From DQG towards DQG+T1+T2, one inequality at a time: 1,2,5-thiadiazole (C₂H₂N₂S) with C1–H1 at 1.6 Å, (8e, 8o)

The model geometry is planar C2v, with these bond lengths in Å: C1–C2 1.41; C1–N2, C2–N1 1.31; each N–S 1.62; C1–H1, C2–H2 1.07. Angles: N2–C1–C2 113°, H1–C1–C2 127°. From there C1–H1 is set to 1.6 Å, the pieces moving rigidly. H is the Coulomb Hamiltonian of 8 electrons in the 8 natural orbitals of a ¹A′ CASSCF/6-31G solution, with 18 inner orbitals (16 a′, 2 a″) kept full. This finite model is defined by its integrals in double precision, and its lower bounds say nothing about the continuum.

Orbitals (Cs labels; main atomic weights):
1 (a′): σ(C1–C2); C2 2p 37%, C1 2p 31%, C1 2s 18%
2 (a″): π(C–C, C–N); C2 2p 39%, C1 2p 35%
3 (a′): σ(C1–H1); H1 1s 45%, C1 2p 39%
4 (a″): π(C–N); N2 2p 39%, N1 2p 37%
5 (a″): π*(C–N, N–S); N2 2p 32%, N1 2p 30%, C1 2p 14%
6 (a′): σ*(C1–H1); H1 1s 53%, C1 2p 27%
7 (a″): π*(C–C, C–N); C2 2p 40%, C1 2p 37%
8 (a′): σ*(C1–C2); C1 2p 32%, C2 2p 27%, C2 2s 20%

The determinant Φ with occupations |22220000⟩ lies at −582.9930 hartree. E is H's lowest singlet eigenvalue, in millihartree (mEh) from there, and −E will be called the correlation energy. Starting from the DQG lower bound, how much does each short violated inequality of type T1 or T2 buy?

Energy bounds are rounded outwards (lower ones down, upper ones up). The gaps and percentages that follow come from the printed numbers.

⟨H⟩ is linear in the one- and two-electron density matrices (the moments), so its minimum under conditions that every state obeys is a lower bound, here certified in interval arithmetic. The minimizing moments are called the optimum. With annihilators a, occupations n = a†a and their total N, ⟨B†B⟩ ≥ 0 for any linear combination B of monomials aa (D), a†a† (Q) or a†a (G). For aaa (T1) or a†aa (T2), the three-electron terms cancel in ⟨B†B + BB†⟩ ≥ 0. The moments are spin-invariant, and obey the sum rules ⟨X(N − 8)⟩ = ⟨XS_z⟩ = 0 for X = 1 or a†a.

Full CI (900 ¹A′ functions) gives a state Ψ with the leading weights |22220000⟩ 0.860, |22202000⟩ 0.037, |22020200⟩ 0.033, |21211010⟩ 0.031, |20220020⟩ 0.0080, |11220011⟩ 0.0047 and occupations 1.982, 1.929, 1.917, 1.878, 0.125, 0.083, 0.068, 0.018. Ψ proves E ≤ −129.668 and is numerically exact, so a lower bound's gap to that is its own slack. DQG gives E ≥ −147.48, a gap of 14% of the correlation energy, and DQG+T1+T2 gives E ≥ −130.295 (0.48%, in 3.6 s). Each step below finds a few monomials that expose a violation in the last optimum, imposes the condition on all their combinations (a small block of its matrix), and minimizes again. Progress is given as a share of the way from DQG to DQG+T1+T2. Moments are uncertified, and those of the DQG optimum include the occupations 1.975, 1.922, 1.911, 1.868, 0.132, 0.089, 0.078, 0.024.

Step 1. The optimum violates T1 on orbitals 2 [π(C–C, C–N)], 4 [π(C–N)] and 5 [π*(C–N, N–S)]. Take B₁ = a₅↓a₄↑a₂↑ and B₂ = a₅↑a₄↓a₂↑ (braces are anticommutators).
rounded mean of | Ψ | DQG
{B₁†, B₁} = n₂↑n₄↑n₅↓ + (1−n₂↑)(1−n₄↑)(1−n₅↓) = 1 − n₂↑ − n₄↑ − n₅↓ + n₂↑n₄↑ + n₂↑n₅↓ + n₄↑n₅↓ | 0.004 | 0.002
{B₂†, B₂} = n₂↑n₄↓n₅↑ + (1−n₂↑)(1−n₄↓)(1−n₅↑) | 0.008 | 0.001
{B₁†, B₂} = [n₂↑ + (1−n₂↑)]a†₄↑a†₅↓a₅↑a₄↓ = a†₄↑a†₅↓a₅↑a₄↓ | 0.005 | 0.006
In the last column the cross term's size exceeds the Cauchy–Schwarz limit √(0.002×0.001) = 0.001. For B = B₁ − B₂, ⟨B†B + BB†⟩ = 0.002 + 0.001 − 2×0.006 = −0.009, against 0.002 in Ψ. Then E ≥ −147.21, up by 0.27, and 1.6% of the way.

Step 2. The optimum violates T1 on orbitals 2 [π(C–C, C–N)], 4 [π(C–N)] and 7 [π*(C–C, C–N)]. Take B₁ = a₇↑a₄↓a₄↑ and B₂ = a₇↑a₂↓a₂↑.
rounded mean of | Ψ | after step 1
{B₁†, B₁} = n₄↑n₄↓n₇↑ + (1−n₄↑)(1−n₄↓)(1−n₇↑) = 1 − n₄↑ − n₄↓ − n₇↑ + n₄↑n₄↓ + n₄↑n₇↑ + n₄↓n₇↑ | 0.0516 | 0.0466
{B₂†, B₂} = n₂↑n₂↓n₇↑ + (1−n₂↑)(1−n₂↓)(1−n₇↑) | 0.0078 | 0.0045
{B₁†, B₂} = [n₇↑ + (1−n₇↑)]a†₄↑a†₄↓a₂↓a₂↑ = a†₄↑a†₄↓a₂↓a₂↑ | 0.0171 | 0.0201
In the last column the cross term's size exceeds the Cauchy–Schwarz limit √(0.0466×0.0045) = 0.0145. For B = B₁ − 2B₂, ⟨B†B + BB†⟩ = 0.0466 + 4×0.0045 − 4×0.0201 = −0.0158, against 0.0144 in Ψ. Then E ≥ −147.13, up by 0.08, and 2.0% of the way.

Step 3. The optimum violates T1 on orbitals 4 [π(C–N)], 5 [π*(C–N, N–S)] and 7 [π*(C–C, C–N)]. Take B₁ = a₇↓a₇↑a₄↑ and B₂ = a₅↓a₅↑a₄↑.
rounded mean of | Ψ | after step 2
{B₁†, B₁} = n₄↑n₇↑n₇↓ + (1−n₄↑)(1−n₇↑)(1−n₇↓) = 1 − n₄↑ − n₇↑ − n₇↓ + n₄↑n₇↑ + n₄↑n₇↓ + n₇↑n₇↓ | 0.0483 | 0.0441
{B₂†, B₂} = n₄↑n₅↑n₅↓ + (1−n₄↑)(1−n₅↑)(1−n₅↓) | 0.0074 | 0.0049
{B₁†, B₂} = [n₄↑ + (1−n₄↑)]a†₇↑a†₇↓a₅↓a₅↑ = a†₇↑a†₇↓a₅↓a₅↑ | 0.0158 | 0.0201
In the last column the cross term's size exceeds the Cauchy–Schwarz limit √(0.0441×0.0049) = 0.0147. For B = B₁ − 2B₂, ⟨B†B + BB†⟩ = 0.0441 + 4×0.0049 − 4×0.0201 = −0.0167, against 0.0147 in Ψ. Then E ≥ −146.96, up by 0.17, and 3.0% of the way.

Step 4. The optimum violates T1 on orbitals 3 [σ(C1–H1)], 4 [π(C–N)] and 6 [σ*(C1–H1)]. For B = a₆↑a₄↑a₃↑, {B†, B} = n₃↑n₄↑n₆↑ + (1−n₃↑)(1−n₄↑)(1−n₆↑) = 1 − n₃↑ − n₄↑ − n₆↑ + n₃↑n₄↑ + n₃↑n₆↑ + n₄↑n₆↑ has the mean 0.001 in Ψ, but −0.002 in that optimum. Then E ≥ −146.91, up by 0.05, and 3.3% of the way.

Step 5. The optimum violates T2 on orbitals 3 [σ(C1–H1)], 6 [σ*(C1–H1)] and 7 [π*(C–C, C–N)]. Take B₁ = a†₃↓a₇↓a₆↑ and B₂ = a†₇↑a₆↑a₃↑.
rounded mean of | Ψ | after step 4
{B₁†, B₁} = (1−n₃↓)n₆↑n₇↓ + n₃↓(1−n₆↑)(1−n₇↓) = n₃↓ − n₃↓n₆↑ − n₃↓n₇↓ + n₆↑n₇↓ | 0.9277 | 0.9400
{B₂†, B₂} = n₃↑n₆↑(1−n₇↑) + (1−n₃↑)(1−n₆↑)n₇↑ | 0.0029 | −0.0007
{B₁†, B₂} = −[n₆↑ + (1−n₆↑)]a†₇↑a†₇↓a₃↓a₃↑ = −a†₇↑a†₇↓a₃↓a₃↑ | 0.0084 | 0.0421
The last column's −0.0007 for B₂ is already impossible, and the cross term makes it worse. For B = B₁ − 13B₂, ⟨B†B + BB†⟩ = 0.9400 − 169×0.0007 − 26×0.0421 = −0.2729, against 1.1994 in Ψ. Then E ≥ −146.82, up by 0.09, and 3.8% of the way.

Step 6. The optimum violates T1 on orbitals 1 [σ(C1–C2)], 3 [σ(C1–H1)], 6 [σ*(C1–H1)] and 8 [σ*(C1–C2)]. Take B₁ = a₈↑a₆↑a₁↑ and B₂ = a₈↑a₆↑a₃↑.
rounded mean of | Ψ | after step 5
{B₁†, B₁} = n₁↑n₆↑n₈↑ + (1−n₁↑)(1−n₆↑)(1−n₈↑) = 1 − n₁↑ − n₆↑ − n₈↑ + n₁↑n₆↑ + n₁↑n₈↑ + n₆↑n₈↑ | 0.0009 | 0.0002
{B₂†, B₂} = n₃↑n₆↑n₈↑ + (1−n₃↑)(1−n₆↑)(1−n₈↑) | 0.0014 | −0.0006
{B₁†, B₂} = [n₆↑n₈↑ − (1−n₆↑)(1−n₈↑)]a†₁↑a₃↑ = −(1 − n₆↑ − n₈↑)a†₁↑a₃↑ | −0.0005 | −0.0018
The last column's −0.0006 for B₂ is already impossible, and the cross term makes it worse. For B = B₁ + B₂, ⟨B†B + BB†⟩ = 0.0002 − 0.0006 − 2×0.0018 = −0.0040, against 0.0013 in Ψ. Then E ≥ −146.66, up by 0.16, and 4.8% of the way.

Step 7. The optimum violates T2 on orbitals 1 [σ(C1–C2)], 7 [π*(C–C, C–N)] and 8 [σ*(C1–C2)]. Take B₁ = a†₇↓a₈↑a₁↓ and B₂ = a†₇↑a₈↑a₁↑.
rounded mean of | Ψ | after step 6
{B₁†, B₁} = n₁↓(1−n₇↓)n₈↑ + (1−n₁↓)n₇↓(1−n₈↑) = n₇↓ − n₁↓n₇↓ + n₁↓n₈↑ − n₇↓n₈↑ | 0.0026 | 0.0012
{B₂†, B₂} = n₁↑(1−n₇↑)n₈↑ + (1−n₁↑)n₇↑(1−n₈↑) | 0.0016 | 0.0009
{B₁†, B₂} = −[n₈↑ + (1−n₈↑)]a†₁↓a†₇↑a₇↓a₁↑ = −a†₁↓a†₇↑a₇↓a₁↑ | −0.0009 | −0.0031
In the last column the cross term's size exceeds the Cauchy–Schwarz limit √(0.0012×0.0009) = 0.0010. For B = B₁ + B₂, ⟨B†B + BB†⟩ = 0.0012 + 0.0009 − 2×0.0031 = −0.0041, against 0.0024 in Ψ. Then E ≥ −146.62, up by 0.04, and 5.0% of the way.

Step 8. The optimum violates T2 on orbitals 2 [π(C–C, C–N)], 3 [σ(C1–H1)], 6 [σ*(C1–H1)] and 7 [π*(C–C, C–N)]. Take B₁ = a†₃↓a₇↓a₃↑ and B₂ = a†₂↓a₆↓a₃↑.
rounded mean of | Ψ | after step 7
{B₁†, B₁} = n₃↑(1−n₃↓)n₇↓ + (1−n₃↑)n₃↓(1−n₇↓) = n₃↓ − n₃↑n₃↓ + n₃↑n₇↓ − n₃↓n₇↓ | 0.0035 | 0.0007
{B₂†, B₂} = (1−n₂↓)n₃↑n₆↓ + n₂↓(1−n₃↑)(1−n₆↓) | 0.0019 | 0.0000
{B₁†, B₂} = −[n₃↑ + (1−n₃↑)]a†₂↓a†₇↓a₆↓a₃↓ = −a†₂↓a†₇↓a₆↓a₃↓ | 0.0005 | 0.0023
In the last column B₂ has a mean square of about zero, which by Cauchy–Schwarz leaves no room for such a cross term. For B = B₁ − B₂, ⟨B†B + BB†⟩ = 0.0007 + 0.0000 − 2×0.0023 = −0.0039, against 0.0044 in Ψ. Then E ≥ −146.58, up by 0.04, and 5.2% of the way.

Some later steps, taken in the same way:
step | type | the block's lowest eigenvalue | E ≥ | of the way | gap over −E
10 | T2 | −0.0016 | −146.35 | 6.6% | 13%
15 | T2 | −0.0013 | −146.22 | 7.3% | 13%
20 | T2 | −0.00099 | −145.89 | 9.3% | 13%
30 | T1 | −0.0015 | −145.44 | 12% | 12%
40 | T1 | −0.0013 | −145.06 | 14% | 12%

At step 10, withdrawing the block of step 1, 2, 3, 4, 5, 6, 7 or 8 would cost 0.31, 0.11, 0.21, 0.03, 0.12, 0.17, 0.07 or 0.05 mEh. After step 40, the whole matrices still have an eigenvalue of −0.011 in T1 and −0.016 in T2.